Quantum free energy of two oscillators with a biquadratic coupling at T = 1/2

With ħ and Boltzmann's constant 1, H = (p_x² + p_y²)/2 + V on the whole plane, and V = (1/2)x² + 2y² + (1/4)x²y². Bound F = −T ln Z, where Z = tr e^(−H/T).

Bounds are rounded outwards (lower ones down, upper ones up), and the gaps between them come from the printed numbers.

Take a Gaussian state centred at 0 with covariances [5/8, 0; 0, 1/4] in position and [2/3, 0; 0, 10/9] in momentum. By Wick, ⟨x²y²⟩ = 5/32, ⟨x²⟩ = 5/8 and ⟨y²⟩ = 1/4, so ⟨H⟩ = 8/9 + 5/128 + 5/16 + 1/2 = 2005/1152. The covariances' product has eigenvalues (n + ½)² = 5/18, 5/12, and those Bose occupations give the entropy S = Σ[(n + 1)ln(n + 1) − n ln n] ≈ 0.56111. Any state has ⟨H⟩ − TS ≥ F (Gibbs–Bogoliubov), so F ≤ 1.4599.

Oscillator states |n,m⟩ of frequencies 1 and 2 have ⟨H⟩ = (1/8)nm + (17/16)n + (33/16)m + 49/32, whose lowest values are 1.531, 2.594, 3.594, 3.656, 4.719, 4.781. By Peierls's inequality their Boltzmann factors sum to at most Z, so all those with n, m ≤ 17 together give F ≤ 1.4598.

From below, V = (1/2)x² + 2y² + P with P = (1/4)(xy)² ≥ 0. Dropping P lowers every level, and leaves a harmonic well with floor 0 and ω² = 1, 4. The floor plus Σ T ln(2 sinh(ω/2T)), about 0.42729 + 0.99076, gives F ≥ 1.4180.

Golden–Thompson, tr e^(A+B) ≤ tr e^A e^B, puts F above its classical value: Z ≤ (T/2π) ∫e^(−V/T). The first factor is 0.079577, and interval arithmetic puts the integral at most 1.52746, so F ≥ 1.0537.

Jensen's inequality for paths about their centroid (Feynman–Hibbs) smears V with variance 1/(12T) = 1/6 into (1/4)x²y² + (13/24)x² + (49/24)y² + 61/144. The same formula then bounds Z from below, with an integral of at least 0.6239, so F ≤ 1.5014.

Now keep P, and let Π project on the harmonic well's states of few quanta. The levels of ΠHΠ bound F from above. Replacing P by the smaller PΠ(ΠPΠ)⁻¹ΠP (Bazley–Fox) bounds it from below, and changes only finitely many harmonic levels, so the rest sum exactly. Gaps are relative to the estimated mean energy above V's minimum, Δ ≈ 1.71.
quanta | states | F ≥ | F ≤ | gap/Δ | time
1 | 3 | 1.454 | 1.468 | 0.82% | <0.01 s
2 | 6 | 1.4563 | 1.4595 | 0.19% | <0.01 s
4 | 15 | 1.45684 | 1.45713 | 0.017% | <0.01 s
6 | 28 | 1.456871 | 1.456889 | 0.0011% | <0.01 s
8 | 45 | 1.4568727 | 1.4568739 | 7.0×10⁻⁵% | <0.01 s
12 | 91 | 1.4568728 | 1.4568729 | 5.8×10⁻⁶% | 0.02 s
With 15 states the first levels lie in [1.5294, 1.5295], [2.586, 2.588], [3.583, 3.586], [3.638, 3.641], [4.68, 4.72], [4.746, 4.750].

These are the bounds on F over a range of temperatures, with each simple method's parameters chosen anew.
T | harmonic: F ≥ | classical: F ≥ | 91 states | Gaussian: F ≤ | Peierls: F ≤ | Hibbs: F ≤
1 | 0.895 | 0.744 | [0.971, 0.972] | 0.982 | 0.980 | 0.979
1/2 | 1.418 | 1.053 | [1.456, 1.457] | 1.460 | 1.460 | 1.502
1/4 | 1.495 | 0.870 | [1.525, 1.526] | 1.530 | 1.528 | 1.756
1/8 | 1.499 | 0.607 | [1.529, 1.530] | 1.532 | 1.531 | 2.408